Building the Kantorovich potential of four electrons on 11 sites of a square lattice

A finite lattice model has four electrons, at most one per site. The sites are A (1,0), B (2,0), C (2,1), D (0,2), E (1,2), F (2,2), G (3,2), H (4,2), J (5,2), K (1,3), L (2,3):

    A B
      C
  D E F G H J
    K L

The softened Coulomb pair energy 120/√(r² + 1) is rounded to w = 85, 69, 54, 49, 40, 38, 36, 32, 29, 28, 26, 24 at squared distances r² = 1, 2, 4, 5, 8, 9, 10, 13, 16, 17, 20, 25. The mean occupations are ρ = A 0.4, B 0.7, C 0.5, D 0.3, E 0.7, F 0.4, G 0.2, H 0.1, J 0.1, K 0.3, L 0.3. A plan is a mixture of configurations (lists of occupied sites) with these means, and V is the least mean repulsion of any plan. No quantum state with these occupations has less.

The pair energies are
   B  C  D  E  F  G  H  J  K  L
A 85 69 49 54 49 40 32 26 38 36
B    85 40 49 54 49 40 32 36 38
C       49 69 85 69 49 36 49 54
D          85 54 38 29 24 69 49
E             85 54 38 29 85 69
F                85 54 38 69 85
G                   85 54 49 69
H                      85 36 49
J                         28 36
K                            85

Given any potential u on the sites, call a configuration's repulsion minus its sum of u its net energy. If c is the lowest of the 330 net energies, averaging gives V ≥ c + Σ u_i ρ_i. Start from the potential of ρ less the one unit of charge nearest the site (its own first), rounded: u = A 151, B 158, C 195, D 142, E 188, F 197, G 154, H 116, J 90, K 155, L 153. The lowest is BEFJ, with c = 287 − 158 − 188 − 197 − 90 = −346, so V ≥ −346 + 665.3 = 319.3.

If every lowest configuration has at most k electrons in a set S, but ρ(S) > k, raising u on S by δ gains δ(ρ(S) − k), until a fuller configuration ties. Each step scans many sets for an S with a large gain. It lists the configurations that are lowest, then one that ties with them soonest and its present net energy. A site written twice counts double, and is raised by 2δ.
1. S = ABDEKL has ρ = 2.7 but gets 2 from BEFJ. ACEL has 3 there, at 351 − 151 − 195 − 188 − 153 = −336, so δ = 10. Now u = (161, 168, 195, 152, 198, 197, 154, 116, 90, 165, 163), c = −366, V ≥ 326.3.
2. S = ABCDEFK has ρ = 3.3 but gets at most 3 from ACEL, BEFJ, BEJL. ABFK has 4 there, at 331 − 161 − 168 − 197 − 165 = −360, so δ = 6. Now u = (167, 174, 201, 158, 204, 203, 154, 116, 90, 171, 163), c = −384, V ≥ 328.1.
3. S = ABCDEFG has ρ = 3.2 but gets 3 from ABFK, ACEL, BDFK, BEFJ. BDEG has 4 there, at 315 − 174 − 158 − 204 − 154 = −375, so δ = 9. Now u = (176, 183, 210, 167, 213, 212, 163, 116, 90, 171, 163), c = −411, V ≥ 329.9.
4. S = BCH has ρ = 1.3 but gets 1 from ABFK, ACEL, BDEG, BDFK, BEFJ. BCDL has 2 there, at 315 − 183 − 210 − 167 − 163 = −408, so δ = 3. Now u = (176, 186, 213, 167, 213, 212, 163, 119, 90, 171, 163), c = −414, V ≥ 330.8.
5. S = BCEHK has ρ = 2.3 but gets 2 from ABFK, ACEL, BCDL, BDEG, BDFK, BEFJ. BCEK has 4 there, at 373 − 186 − 213 − 213 − 171 = −410, so δ = 4/2 = 2. Now u = (176, 188, 215, 167, 215, 212, 163, 121, 90, 173, 163), c = −418, V ≥ 331.4.
6. S = CFGH has ρ = 1.2 but gets 1 from ABFK, ACEL, BCDL, BCEK, BDEG, BDFK, BEFJ. ACFK has 2 there, at 359 − 176 − 215 − 212 − 173 = −417, so δ = 1. Now u = (176, 188, 216, 167, 215, 213, 164, 122, 90, 173, 163), c = −419, V ≥ 331.6.
7. S = BCEFFGGHKLL has ρ = 4.1 but gets 4 from ABFK, ACEL, ACFK, BCDL, BCEK, BDEG, BDFH, BDFK, BEFJ. BCEL has 5 there, at 364 − 188 − 216 − 215 − 163 = −418, so δ = 1. Now u = (176, 189, 217, 167, 216, 215, 166, 123, 90, 174, 165), c = −423, V ≥ 331.7.

The lowest configurations can now be mixed into ρ, and such a plan attains the bound:
probability | configuration | repulsion | sum of u
0.2 | ACEL | 69 + 54 + 36 + 69 + 54 + 69 = 351 | 774
0.2 | BDEG | 40 + 49 + 49 + 85 + 38 + 54 = 315 | 738
0.1 | ABFK | 85 + 49 + 38 + 54 + 36 + 69 = 331 | 754
0.1 | ACFK | 69 + 49 + 38 + 85 + 49 + 69 = 359 | 782
0.1 | BCDL | 85 + 40 + 38 + 49 + 54 + 49 = 315 | 738
0.1 | BCEK | 85 + 49 + 36 + 69 + 49 + 85 = 373 | 796
0.1 | BEFH | 49 + 54 + 40 + 85 + 38 + 54 = 320 | 743
0.1 | BEFJ | 49 + 54 + 32 + 85 + 29 + 38 = 287 | 710
Hence V = 0.2·351 + 0.2·315 + 0.1·331 + 0.1·359 + 0.1·315 + 0.1·373 + 0.1·320 + 0.1·287 = 331.7, which is 87.96 below the mean field, Σ_{i<j} w_ij ρ_i ρ_j = 419.66. Relative to that 87.96, the gap was 14% initially, 4.1% after step 2, 1.0% after step 4 and 0.11% after step 6.